From DQG towards DQG+T1+T2, one inequality at a time: triplet dibromocarbene (CBr₂), (6e, 6o)

The model geometry, chosen for the triplet, is C2v, with these bond lengths in Å: each C–Br 1.82. Angle: Br1–C–Br2 130°. H is the Coulomb Hamiltonian of 6 electrons in the 6 natural orbitals of a ³B₁ CASSCF/def2-SVP solution, with 35 inner orbitals (13 a₁, 5 a₂, 5 b₁, 12 b₂) kept full. This finite model is defined by its integrals in double precision, and its lower bounds say nothing about the continuum.

Orbitals (C2v labels; main atomic weights):
1 (a₁): σ(C–Br); Br 4p 48%, C 2s 43%
2 (b₂): σ(C–Br); Br 4p 59%, C 2p 40%
3 (b₁): C 2pπ
4 (a₁): on C; C 2p 62%, C 2s 25%
5 (a₁): σ*(C–Br); Br 4p 46%, C 2s 25%
6 (b₂): σ*(C–Br); C 2p 50%, Br 4p 38%

The determinant Φ with occupations |221100⟩ and unpaired spins up lies at −5181.9219 hartree. E is H's lowest triplet eigenvalue, in millihartree (mEh) from there, and −E will be called the correlation energy. Starting from the DQG lower bound, how much does each short violated inequality of type T1 or T2 buy?

Energy bounds are rounded outwards (lower ones down, upper ones up). The gaps and percentages that follow come from the printed numbers.

⟨H⟩ is linear in the one- and two-electron density matrices (the moments), so its minimum under conditions that every state obeys is a lower bound, here certified in interval arithmetic. The minimizing moments are called the optimum. With annihilators a, occupations n = a†a and their total N, ⟨B†B⟩ ≥ 0 for any linear combination B of monomials aa (D), a†a† (Q) or a†a (G). For aaa (T1) or a†aa (T2), the three-electron terms cancel in ⟨B†B + BB†⟩ ≥ 0. With S_z = S = 1, the sum rules are ⟨X(N↑ − 4)⟩ = ⟨X(N↓ − 2)⟩ = ⟨XS₊⟩ = 0 for X = 1 or a†a.

Full CI (51 ³B₁ functions) gives a state Ψ with the leading weights |221100⟩ 0.967, |111111⟩ 0.0093, |021120⟩ 0.0049, |121110⟩ 0.0048, |201102⟩ 0.0046, |211101⟩ 0.0021 and occupations 1.972, 1.971, 1.000, 0.999, 0.033, 0.025. Ψ proves E ≤ −40.5923 and is numerically exact, so a lower bound's gap to that is its own slack. DQG gives E ≥ −42.79, a gap of 5.4% of the correlation energy, and DQG+T1+T2 gives E ≥ −40.6166 (0.060%, in 1.4 s). Each step below finds a few monomials that expose a violation in the last optimum, imposes the condition on all their combinations (a small block of its matrix), and minimizes again. Progress is given as a share of the way from DQG to DQG+T1+T2. Moments are uncertified, and those of the DQG optimum include the occupations 1.971, 1.968, 1.000, 0.999, 0.035, 0.027.

Step 1. The optimum violates T1 on orbitals 1 [σ(C–Br)], 4 [on C] and 5 [σ*(C–Br)]. Take B₁ = a₅↓a₄↑a₁↑ and B₂ = a₄↓a₄↑a₁↑ (braces are anticommutators).
rounded mean of | Ψ | DQG
{B₁†, B₁} = n₁↑n₄↑n₅↓ + (1−n₁↑)(1−n₄↑)(1−n₅↓) = 1 − n₁↑ − n₄↑ − n₅↓ + n₁↑n₄↑ + n₁↑n₅↓ + n₄↑n₅↓ | 0.0065 | 0.0051
{B₂†, B₂} = n₁↑n₄↑n₄↓ + (1−n₁↑)(1−n₄↑)(1−n₄↓) | 0.0013 | 0.0021
{B₁†, B₂} = [n₁↑n₄↑ − (1−n₁↑)(1−n₄↑)]a†₅↓a₄↓ = −(1 − n₁↑ − n₄↑)a†₅↓a₄↓ | 0.0028 | 0.0045
In the last column the cross term's size exceeds the Cauchy–Schwarz limit √(0.0051×0.0021) = 0.0033. For B = B₁ − B₂, ⟨B†B + BB†⟩ = 0.0051 + 0.0021 − 2×0.0045 = −0.0018, against 0.0022 in Ψ. Then E ≥ −42.75, up by 0.04, and 1.8% of the way.

Step 2. The optimum violates T1 on orbitals 1, 2 [σ(C–Br)] and 5 [σ*(C–Br)]. Take B₁ = a₂↓a₂↑a₁↓ and B₂ = a₅↓a₅↑a₁↓.
rounded mean of | Ψ | after step 1
{B₁†, B₁} = n₁↓n₂↑n₂↓ + (1−n₁↓)(1−n₂↑)(1−n₂↓) = 1 − n₁↓ − n₂↑ − n₂↓ + n₁↓n₂↑ + n₁↓n₂↓ + n₂↑n₂↓ | 0.9681 | 0.9721
{B₂†, B₂} = n₁↓n₅↑n₅↓ + (1−n₁↓)(1−n₅↑)(1−n₅↓) | 0.0035 | 0.0017
{B₁†, B₂} = [n₁↓ + (1−n₁↓)]a†₂↑a†₂↓a₅↓a₅↑ = a†₂↑a†₂↓a₅↓a₅↑ | −0.0445 | −0.0492
In the last column the cross term's size exceeds the Cauchy–Schwarz limit √(0.9721×0.0017) = 0.0407. For B = B₁ + 15B₂, ⟨B†B + BB†⟩ = 0.9721 + 225×0.0017 − 30×0.0492 = −0.1214, against 0.4206 in Ψ. Then E ≥ −42.74, up by 0.01, and 2.3% of the way.

Step 3. The optimum violates T1 on orbitals 1, 2 [σ(C–Br)], 4 [on C] and 5, 6 [σ*(C–Br)]. Take B₁ = a₆↑a₅↑a₄↓, B₂ = a₆↑a₁↓a₁↑ and B₃ = a₆↑a₂↓a₂↑.
rounded mean of | Ψ | after step 2
{B₁†, B₁} = n₄↓n₅↑n₆↑ + (1−n₄↓)(1−n₅↑)(1−n₆↑) = 1 − n₄↓ − n₅↑ − n₆↑ + n₄↓n₅↑ + n₄↓n₆↑ + n₅↑n₆↑ | 0.9688 | 0.9704
{B₂†, B₂} = n₁↑n₁↓n₆↑ + (1−n₁↑)(1−n₁↓)(1−n₆↑) | 0.0116 | 0.0110
{B₃†, B₃} = n₂↑n₂↓n₆↑ + (1−n₂↑)(1−n₂↓)(1−n₆↑) | 0.0034 | 0.0021
{B₁†, B₂} = [n₆↑ + (1−n₆↑)]a†₄↓a†₅↑a₁↓a₁↑ = a†₄↓a†₅↑a₁↓a₁↑ | 0.0019 | −0.0160
{B₁†, B₃} = [n₆↑ + (1−n₆↑)]a†₄↓a†₅↑a₂↓a₂↑ = a†₄↓a†₅↑a₂↓a₂↑ | 0.0237 | 0.0342
{B₂†, B₃} = [n₆↑ + (1−n₆↑)]a†₁↑a†₁↓a₂↓a₂↑ = a†₁↑a†₁↓a₂↓a₂↑ | 0.0050 | 0.0054
For B = B₁ + 7B₂ − 14B₃, the last column gives ⟨B†B + BB†⟩ = 0.9704 + 49×0.0110 + 196×0.0021 − 14×0.0160 − 28×0.0342 − 196×0.0054 = −0.3190, against 0.5866 in Ψ. Then E ≥ −42.69, up by 0.05, and 4.6% of the way.

Step 4. The optimum violates T1 on orbitals 1, 2 [σ(C–Br)], 4 [on C] and 5 [σ*(C–Br)]. Take B₁ = a₂↓a₂↑a₁↓, B₂ = a₅↑a₄↓a₁↓ and B₃ = a₅↓a₅↑a₁↓.
rounded mean of | Ψ | after step 3
{B₁†, B₁} = n₁↓n₂↑n₂↓ + (1−n₁↓)(1−n₂↑)(1−n₂↓) = 1 − n₁↓ − n₂↑ − n₂↓ + n₁↓n₂↑ + n₁↓n₂↓ + n₂↑n₂↓ | 0.9681 | 0.9723
{B₂†, B₂} = n₁↓n₄↓n₅↑ + (1−n₁↓)(1−n₄↓)(1−n₅↑) | 0.0058 | 0.0044
{B₃†, B₃} = n₁↓n₅↑n₅↓ + (1−n₁↓)(1−n₅↑)(1−n₅↓) | 0.0035 | 0.0025
{B₁†, B₂} = [n₁↓ + (1−n₁↓)]a†₂↑a†₂↓a₅↑a₄↓ = a†₂↑a†₂↓a₅↑a₄↓ | 0.0237 | 0.0325
{B₁†, B₃} = [n₁↓ + (1−n₁↓)]a†₂↑a†₂↓a₅↓a₅↑ = a†₂↑a†₂↓a₅↓a₅↑ | −0.0445 | −0.0496
{B₂†, B₃} = −[n₁↓n₅↑ − (1−n₁↓)(1−n₅↑)]a†₄↓a₅↓ = (1 − n₁↓ − n₅↑)a†₄↓a₅↓ | 0.0007 | 0.0008
For B = B₁ − 6B₂ + 11B₃, the last column gives ⟨B†B + BB†⟩ = 0.9723 + 36×0.0044 + 121×0.0025 − 12×0.0325 − 22×0.0496 − 132×0.0008 = −0.1536, against 0.2446 in Ψ. Then E ≥ −42.64, up by 0.05, and 6.9% of the way.

Step 5. The optimum violates T1 on orbitals 1, 2 [σ(C–Br)] and 5, 6 [σ*(C–Br)]. Take B₁ = a₆↓a₆↑a₁↓ and B₂ = a₆↓a₅↑a₂↓.
rounded mean of | Ψ | after step 4
{B₁†, B₁} = n₁↓n₆↑n₆↓ + (1−n₁↓)(1−n₆↑)(1−n₆↓) = 1 − n₁↓ − n₆↑ − n₆↓ + n₁↓n₆↑ + n₁↓n₆↓ + n₆↑n₆↓ | 0.0149 | 0.0147
{B₂†, B₂} = n₂↓n₅↑n₆↓ + (1−n₂↓)(1−n₅↑)(1−n₆↓) | 0.0038 | 0.0006
{B₁†, B₂} = [n₆↓ + (1−n₆↓)]a†₁↓a†₆↑a₅↑a₂↓ = a†₁↓a†₆↑a₅↑a₂↓ | −0.0069 | −0.0058
In the last column the cross term's size exceeds the Cauchy–Schwarz limit √(0.0147×0.0006) = 0.0030. For B = B₁ + 2B₂, ⟨B†B + BB†⟩ = 0.0147 + 4×0.0006 − 4×0.0058 = −0.0061, against 0.0025 in Ψ. Then E ≥ −42.61, up by 0.03, and 8.3% of the way.

Step 6. The optimum violates T2 on orbitals 2 [σ(C–Br)] and 3 [C 2pπ]. For B = a†₂↑a₃↓a₃↑, {B†, B} = (1−n₂↑)n₃↑n₃↓ + n₂↑(1−n₃↑)(1−n₃↓) = n₂↑ − n₂↑n₃↑ − n₂↑n₃↓ + n₃↑n₃↓ has the rounded mean 0.0000 in Ψ, but −0.0008 in that optimum. Then E ≥ −42.60, up by 0.01, and 8.7% of the way.

Step 7. The optimum violates T1 on orbitals 2 [σ(C–Br)], 4 [on C] and 5, 6 [σ*(C–Br)]. Take B₁ = a₆↓a₄↓a₂↑, B₂ = a₆↓a₅↓a₂↑ and B₃ = a₆↓a₅↑a₂↓.
rounded mean of | Ψ | after step 6
{B₁†, B₁} = n₂↑n₄↓n₆↓ + (1−n₂↑)(1−n₄↓)(1−n₆↓) = 1 − n₂↑ − n₄↓ − n₆↓ + n₂↑n₄↓ + n₂↑n₆↓ + n₄↓n₆↓ | 0.0065 | 0.0051
{B₂†, B₂} = n₂↑n₅↓n₆↓ + (1−n₂↑)(1−n₅↓)(1−n₆↓) | 0.0029 | 0.0024
{B₃†, B₃} = n₂↓n₅↑n₆↓ + (1−n₂↓)(1−n₅↑)(1−n₆↓) | 0.0038 | 0.0021
{B₁†, B₂} = [n₂↑n₆↓ − (1−n₂↑)(1−n₆↓)]a†₄↓a₅↓ = −(1 − n₂↑ − n₆↓)a†₄↓a₅↓ | −0.0023 | −0.0037
{B₁†, B₃} = [n₆↓ + (1−n₆↓)]a†₂↑a†₄↓a₅↑a₂↓ = a†₂↑a†₄↓a₅↑a₂↓ | 0.0006 | 0.0010
{B₂†, B₃} = [n₆↓ + (1−n₆↓)]a†₂↑a†₅↓a₅↑a₂↓ = a†₂↑a†₅↓a₅↑a₂↓ | 0.0016 | 0.0017
For B = B₁ + B₂ − B₃, the last column gives ⟨B†B + BB†⟩ = 0.0051 + 0.0024 + 0.0021 − 2×0.0037 − 2×0.0010 − 2×0.0017 = −0.0032, against 0.0042 in Ψ. Then E ≥ −42.56, up by 0.04, and 11% of the way.

Step 8. The optimum violates T1 on orbitals 1, 2 [σ(C–Br)] and 6 [σ*(C–Br)]. Take B₁ = a₆↑a₂↓a₁↓ and B₂ = a₆↓a₂↓a₁↑.
rounded mean of | Ψ | after step 7
{B₁†, B₁} = n₁↓n₂↓n₆↑ + (1−n₁↓)(1−n₂↓)(1−n₆↑) = 1 − n₁↓ − n₂↓ − n₆↑ + n₁↓n₂↓ + n₁↓n₆↑ + n₂↓n₆↑ | 0.00179 | 0.00216
{B₂†, B₂} = n₁↑n₂↓n₆↓ + (1−n₁↑)(1−n₂↓)(1−n₆↓) | 0.00217 | 0.00096
{B₁†, B₂} = [n₂↓ + (1−n₂↓)]a†₁↓a†₆↑a₆↓a₁↑ = a†₁↓a†₆↑a₆↓a₁↑ | 0.00162 | 0.00188
In the last column the cross term's size exceeds the Cauchy–Schwarz limit √(0.00216×0.00096) = 0.00144. For B = B₁ − B₂, ⟨B†B + BB†⟩ = 0.00216 + 0.00096 − 2×0.00188 = −0.00064, against 0.00072 in Ψ. Then E ≥ −42.55, up by 0.01, and 11% of the way.

Some later steps, taken in the same way:
step | type | the block's lowest eigenvalue | E ≥ | of the way | gap over −E
10 | T2 | −0.00042 | −42.52 | 12% | 4.7%
15 | T1 | −0.00053 | −42.46 | 15% | 4.6%
20 | T1 | −0.00053 | −42.33 | 21% | 4.3%
30 | T2 | −0.00019 | −42.26 | 24% | 4.1%
40 | T2 | −0.00012 | −42.18 | 28% | 3.9%

At step 10, withdrawing the block of step 1, 2, 3, 4, 5, 6, 7 or 8 would cost 0.02, under 0.01, 0.01, 0.10, 0.01, 0.01, 0.03 or 0.02 mEh. After step 40, the whole matrices still have an eigenvalue of −0.0014 in T1 and −0.0024 in T2.